Random isotopes in a harmonic ladder with unequal legs: the zero-point energy

Atoms of mass 1 on the infinite ladder with unequal legs (one leg of A sites and one of B sites) have one displacement x each. An A site (1/2 of all) has 2 AA bonds and 1 rung bond, and a B site has 2 BB bonds and 1 rung bond. A bond costs ½K(x_i − x_j)², with K = 4 (AA), 2 (BB) and 1 (rung), and each site has a tether 2x². Independently, with probability 1/2, each B atom has its mass multiplied by 9.
Bound the quantum ground-state energy per atom, e, with ħ = 1.

Bounds and ranges, including those in percent, are rounded outwards (lower ends down, upper ends up). Gaps and other percentages come from the printed bounds.

Let ξ = 1 or 1/9 be the factor on a B atom's inverse mass, so that ξ_k = ⟨ξᵏ⟩ = 5/9, 41/81, 365/729, 3281/6561. With D the force-constant matrix in mass-weighted coordinates, e = ½ tr √D per atom. This is 1.615595 to 1.615596 if every ξ = 1, and 1.123328 to 1.123329 if every ξ = 1/9. It is jointly concave in the ξ's and, as a trace norm, jointly convex in their square roots. By Jensen's inequality, the uniform crystal with ξ = 5/9 gives e ≤ 1.4275, and that with ξ = 4/9 = ⟨√ξ⟩² gives e ≥ 1.3693. With Φ the force constants, D has the spectrum of D′ = √Φ M⁻¹ √Φ, which is linear in the ξ's. Raising one ξ lowers D′^(−1/2), and with it the slope of e in any other, so e is also concave in the probability. Two pure domains thus give e ≥ 1/2 × 1.615595 + 1/2 × 1.123328 ≥ 1.3694.

At most μ₀ = 1 mode per atom can have ω > 0. The moments μ_k = tr Dᵏ per atom are sums over closed walks on the atoms. Staying has the weight 13/m on A and 9/m on B, and stepping along a bond −K/m. Using one B atom j times brings a factor ξ_j:
μ₁ = 13/2 + (9/2)ξ₁ = 9
μ₂ = 201/2 + ξ₁ + (81/2)ξ₂ + 4ξ₁² = 9946/81
μ₃ = 3445/2 + (39/2)ξ₁ + (27/2)ξ₂ + (729/2)ξ₃ + 108ξ₁ξ₂ = 52732/27
μ₄ = 62545/2 + 402ξ₁ + 235ξ₂ + 32ξ₁² + 162ξ₃ + 16ξ₁ξ₂ + (6561/2)ξ₄ + 1296ξ₁ξ₃ + 664ξ₂² + 32ξ₁²ξ₂ ≈ 33886.39

Now 2e sums ω over the modes, and μ_k sums ω²ᵏ. By Hölder's inequality, e ≤ ½√(μ₀μ₁) ≤ 1.5000 and e ≥ ½√(μ₁³/μ₂) ≥ 1.2182. Polynomials that are nonnegative for ω ≥ 0 and have no odd power beyond ω, summed over the modes, do better:
(ω − 2)²(ω − 4)²(ω² + 12ω + 44) = ω⁶ − 48ω⁴ + 1200ω² − 3456ω + 2816 ≥ 0, so 6912e ≤ 2816μ₀ + 1200μ₁ − 48μ₂ + μ₃, or e ≤ 1.3998.
ω(ω − 3)²(ω − 4)²(61ω³ + 854ω² + 4309ω + 8232) = 61ω⁸ − 3194ω⁶ + 64621ω⁴ − 762480ω² + 1185408ω ≥ 0, so 2370816e ≥ 762480μ₁ − 64621μ₂ + 3194μ₃ − 61μ₄, or e ≥ 1.3069.

Such polynomials with n double roots need the moments up to μ_2n, and the best roots are Gauss nodes. The moments are exact, from an expansion in the fluctuations of ξ with the listed number of terms.
n | μ_2n/μ_(2n−1) | terms | e ≥ | e ≤ | gap/upper bound | seconds from n − 1 to n
2 | 17.4 | 198 | 1.3129 | 1.3993 | 6.2% | 0.002
3 | 18.9 | 585 | 1.3385 | 1.3764 | 2.8% | 0.002
4 | 19.6 | 1518 | 1.3559 | 1.3716 | 1.1% | 0.004
5 | 19.9 | 3618 | 1.3661 | 1.3707 | 0.34% | 0.006
6 | 20.2 | 8218 | 1.36888 | 1.37049 | 0.12% | 0.01
8 | 20.4 | 38488 | 1.36980 | 1.37035 | 0.040% | 0.05
10 | 20.5 | 167760 | 1.370240 | 1.370317 | 0.0056% | 0.2
12 | 20.6 | 703736 | 1.370297 | 1.370315 | 0.0013% | 1
14 | 20.7 | 2890424 | 1.370308 | 1.370314 | 0.00044% | 8
In all, 1.370308 ≤ e ≤ 1.370314.

The random mixture lies 0.061% to 0.063% above two pure domains, so zero-point motion strictly favours demixing. At other probabilities, with n = 13:
probability | μ₁ | μ₂ | e ≥ | e ≤ | excess over domains
0.1 | 10.6 | 141.23 | 1.566676 | 1.566678 | 0.019% to 0.020%
0.25 | 10 | 10870/81 | 1.493167 | 1.493171 | 0.042% to 0.044%
0.75 | 8 | 1006/9 | 1.247015 | 1.247032 | 0.049% to 0.052%
0.9 | 7.4 | 105.36 | 1.172842 | 1.172860 | 0.024% to 0.027%